Temple's bound by hand for the lowest S level of charges −3, −1, +6 with masses 1, 1, ∞

Particles 1, 2 and 3 have charges −3, −1, +6 and masses 1, 1, ∞, and move in continuous space. With ħ = 1,
H = p₁²/2 + p₂²/2 − 18/r₁ − 6/r₂ + 3/r₁₂,
where r₁ and r₂ are measured from particle 3.
The S sector has L = 0 and even parity. Its continuum starts at E∞ = −162, the 1s energy of the pair (1, 3). Enclose its lowest level E₁ with a single exponential, relative to the binding energy B = E∞ − E₁.

Bounds are rounded outwards (lower ones down, upper ones up). Gaps and the final percentages come from the printed numbers.

The next level. Removing the positive term 3/r₁₂ lowers the first levels to −180 (1s1s), −166.5 (1s2s), −164 (1s3s) and −163.125 (1s4s). On 1s1s, 1s2s and 1s3s, r₁₂ has the matrix D ≈ [0.266927, −0.0897896, −0.0388900; −0.0897896, 1.00444, −0.307287; −0.0388900, −0.307287, 2.25200], and by Cauchy–Schwarz 1/r₁₂ is at least the operator that is D⁻¹ on them and 0 elsewhere (Bazley's projection). Adding 3D⁻¹ to their energies gives [−168.320, 1.154, 0.359; 1.154, −163.269, 0.461; 0.359, 0.461, −162.599], with eigenvalues −168.582, −163.371 and −162.235. 1s4s and the higher states stay put, so, rounding down, E₂ ≥ −163.38. With no level in between, (H − E₁)(H + 163.38) ≥ 0, which is Temple's E₁ ≥ ⟨H⟩ − σ²/(−163.38 − ⟨H⟩) for a state with ⟨H⟩ < −163.38 and variance σ².

An uncorrelated function. Take φ = exp(−18r₁ − r₂), with θᵢ the angle at particle i:
Hφ/φ = −162.5 − 5/r₂ + 3/r₁₂.
Here ⟨1/r₂⟩ = 1 and ⟨1/r₁₂⟩ = 6822/6859, so ⟨H⟩ ≈ −162.5000 − 5.0000 + 2.9838 = −164.5162, which rounds up to −164.516. Also ⟨1/r₁₂²⟩ ≈ 1.9466, ⟨1/r₂²⟩ = 2 and ⟨1/(r₂r₁₂)⟩ = 666/361. The covariances of 1/r₂ and 1/r₁₂ are
[1.00, 0.850; 0.850, 0.957].
Weighted by the coefficients in Hφ/φ, the diagonal gives 25.00 + 8.61 and the cross terms −25.50, so σ² ≈ 8.11. Subtracting 8.11/1.136 gives −171.66 ≤ E₁ ≤ −164.516.

A correlated function. Take φ = exp(−18r₁ − r₂ + 0.05r₁₂):
Hφ/φ = −162.5025 − 5/r₂ + 2.9/r₁₂ + 0.9 cos θ₁ + 0.05 cos θ₂.
Here ⟨1/r₂⟩ ≈ 0.95025, ⟨1/r₁₂⟩ ≈ 0.94510, ⟨cos θ₁⟩ ≈ 0.055283 and ⟨cos θ₂⟩ ≈ 0.99510, so ⟨H⟩ ≈ −162.5025 − 4.7513 + 2.7408 + 0.0498 + 0.0498 = −164.4134, which rounds up to −164.413. The covariances of 1/r₂, 1/r₁₂, cos θ₁ and cos θ₂ are
[0.904, 0.773, 0.0430, −0.0146; 0.773, 0.865, −7.84e-4, −0.0141; 0.0430, −7.84e-4, 0.333, −7.84e-4; −0.0146, −0.0141, −7.84e-4, 7.90e-4].
Weighted by the coefficients in Hφ/φ, the diagonal gives 22.60 + 7.27 + 0.27 + 0.000002 and the cross terms −22.80, so σ² ≈ 7.34. Subtracting 7.34/1.033 gives −171.52 ≤ E₁ ≤ −164.413.

For scale, a separate calculation with 91 Hylleraas terms gives −166.9979 ≤ E₁ ≤ −166.9903, whose upper end gives B ≈ 4.99. These are several choices of exp(−αr₁ − βr₂ + γr₁₂), some tuned on a coarse grid:
choice | α, β, γ | E₁ ≤ | σ² | E₁ ≥ | gap/B
hydrogenic | 18, 6, 0 | −163.968 | 204 | −511 | 70
tuned for ⟨H⟩ at γ = 0 | 18, 3.4, 0 | −166.894 | 52.8 | −181.92 | 3.0
tuned for Temple at γ = 0 | 18, 1, 0 | −164.516 | 8.11 | −171.66 | 1.4
tuned for ⟨H⟩ | 18, 3.6, 0.25 | −166.92 | 37.3 | −177.46 | 2.1
tuned for Temple | 18, 1, 0.05 | −164.413 | 7.34 | −171.52 | 1.4
exact cusps | 18, 6, 1.5 | −165.564 | 214.6 | −263.9 | 20

One more term, ψ = (1 + t f) exp(−18r₁ − r₂ + 0.05r₁₂), with t chosen for the lower bound:
f | t | E₁ ≤ | σ² | E₁ ≥ | gap/B
r₁₂² | −0.0096 | −164.477 | 7.54 | −171.36 | 1.4
r₁r₂ cos θ₃ | 0.02 | −164.414 | 7.194 | −171.38 | 1.4
The table leaves out f = r₁₂, (r₁ − r₂)², r₁r₂, r₁, r₂, r₂² and (r₁₂ − r₂), each of which removes under 3% of the lower bound's error. For f = r₁₂², in Lehmann's form, E₁ ≥ −163.38 + ‖(H + 163.38)ψ‖²/⟨ψ|H + 163.38|ψ⟩ ≈ −163.38 − (8.405 + 36.54t + 1645t²)/(1.033 + 0.1893t − 21.90t²), which at t = −0.0096 is at least −171.36.

Measured from −166.9903, that function's upper bound is 50% of B higher and its lower bound 88% lower, against 260% without repulsion. Bazley's small matrix itself gives E₁ ≥ −168.59, which is 32% lower, and so beats every Temple bound from these one- and two-term functions.